A particle in a floor plan of 14 rectangles

· · A · · ·
· · B C D E
· F G H I ·
J K L M N ·

The columns are 4, 1, 1, 2, 2 and 1 wide, and the rows, from the top, 2, 2, 4 and 4 high. Bound the lowest eigenvalue λ of the continuum −∇² in the lettered region, with ψ = 0 on its walls. Is the five-point finite-difference eigenvalue a bound here?

Bounds are rounded outwards (lower ones down, upper ones up). Gaps and percentages come from the printed bounds.

Enlarging the region lowers λ, so the enclosing 11×12 box gives λ ≥ π²(1/121 + 1/144) ≥ 0.1501. Rounding it into a disc of the same area 78 also lowers it (Faber–Krahn), so λ ≥ 2.4048²π/78 ≥ 0.2329. Along a wall-to-wall chord of length ℓ, the kinetic energy is at least π²/ℓ² per unit probability. Summed over the axis-parallel chords through a point, 1/ℓ² is 1/144 + 1/100 = 61/3600 in L; 1/100 + 1/100 = 1/50 in M and N; 1/100 + 1/64 = 41/1600 in K; 1/144 + 1/36 = 5/144 in B and G; 1/100 + 1/36 = 17/450 in C, D, H and I; 1/64 + 1/36 = 25/576 in F; and no less in A, E and J. So λ ≥ 61π²/3600 ≥ 0.1672.

The inscribed 6×8 rectangle FGHIKLMN gives λ ≤ 25π²/576 ≤ 0.4284. A better trial state mixes the normalized ground states of three rectangles, each extended by zero: u₁ on FGHIKLMN (6×8, level 0.4284), u₂ on BCDGHILMN (5×10, level 0.4935) and u₃ on JKLMN (10×4, level 0.7156). Where they overlap, (∫uᵢuⱼ, ∫∇uᵢ·∇uⱼ) is (0.884, 0.330) for u₁u₂; (0.439, 0.112) for u₁u₃; (0.273, 0.0541) for u₂u₃. These are rounded to the safe side, and ψ = 10u₁ + 4u₂ + 3u₃ has ∫ψ² ≥ 228.612 and ∫|∇ψ|² ≤ 91.5948, so λ ≤ 0.4007.

Hersch's method gives each shared edge its own number p, and adds p∫ψ² over that edge to the energy on one side and −p∫ψ² on the other, which changes nothing in total. Each rectangle then separates into intervals with these Robin coefficients at their ends (∞ at walls), and λ is at least the lowest rectangle's level. The table gives each interval's two coefficients and its ground state, with rounded constants and coordinates measured within the rectangle, and adds up the exact levels, each rounded down.

rectangle | x ends: ground state | y ends: ground state | level ≥
A | (∞, ∞): sin(πx) | (−3.08, ∞): sinh(3.08(2−y)) | 9.869 − 9.487 = 0.382
B | (∞, −0.62): sin(1.03x) | (−0.87, 3.08): sinh(0.835(2−y) + 0.28) | 1.057 − 0.698 = 0.359
C | (0.62, 0.24): cos(0.595x − 0.81) | (−0.5, ∞): (2−y) | 0.353
D | (−0.24, 1.62): sin(0.392(2−x) + 0.24) | (−0.36, ∞): sin(0.446(2−y)) | 0.153 + 0.198 = 0.351
E | (−1.62, ∞): sinh(1.45(1−x)) | (∞, ∞): sin(πy/2) | −2.107 + 2.467 = 0.360
F | (∞, −0.85): sin(0.661x) | (−0.36, ∞): sinh(0.300(4−y)) | 0.436 − 0.091 = 0.345
G | (0.85, −0.28): sin(0.527x + 0.56) | (−0.07, 0.87): sin(0.254(4−y) + 0.28) | 0.278 + 0.064 = 0.342
H | (0.28, 0.3): cos(0.514x − 0.50) | (0.02, 0.5): sin(0.282(4−y) + 0.51) | 0.263 + 0.079 = 0.342
I | (−0.3, ∞): sin(0.526(2−x)) | (0.05, 0.36): cos(0.275y − 0.18) | 0.277 + 0.075 = 0.352
J | (∞, −0.53): sinh(0.513x) | (∞, ∞): sin(πy/4) | −0.263 + 0.616 = 0.353
K | (0.53, −0.31): sin(0.228x + 0.41) | (∞, 0.36): sin(0.540y) | 0.051 + 0.291 = 0.342
L | (0.31, −0.11): cos(0.394x − 0.67) | (∞, 0.07): sin(0.433y) | 0.155 + 0.187 = 0.342
M | (0.11, 0.34): cos(0.446x − 0.24) | (∞, −0.02): sin(0.380y) | 0.199 + 0.144 = 0.343
N | (−0.34, ∞): sin(0.475(2−x)) | (∞, −0.05): sin(0.358y) | 0.225 + 0.128 = 0.353

Hence λ ≥ 0.342, set by G, H, K and L. Subdividing tightens this. Each row below uses the optimal p on its grid for the lower bound, and Rayleigh–Ritz with piecewise biquadratic functions for the upper one. Graded parts grow as 1:3:5:… from both ends.

parts per side | numbers p | functions | lower | upper | gap/upper | time
1 | 18 | 37 | 0.345 | 0.364 | 5.2% | 20 ms
2 equal | 92 | 185 | 0.3507 | 0.3600 | 2.6% | 50 ms
4 equal | 408 | 817 | 0.3545 | 0.3589 | 1.2% | 80 ms
8 equal | 1712 | 3425 | 0.3565 | 0.3586 | 0.59% | 0.3 s
8 graded | 1712 | 3425 | 0.35741 | 0.35833 | 0.26% | 0.2 s
16 graded | 7008 | 14017 | 0.35803 | 0.35829 | 0.073% | 1.0 s

The certificate's 0.342 closes 87% of the gap between Faber–Krahn's 0.2329 and the upper bound 0.35829.

On a box, the five-point Laplacian always underestimates λ. On this region it gives, in floating point:

spacing | inner points | eigenvalue | verdict
1/2 | 267 | 0.36017 | too high
1/3 | 634 | 0.35963 | too high
1/4 | 1157 | 0.35929 | too high
1/6 | 2671 | 0.35893 | too high
1/8 | 4809 | 0.35875 | too high
1/12 | 10957 | 0.35857 | too high

So it is not a lower bound here.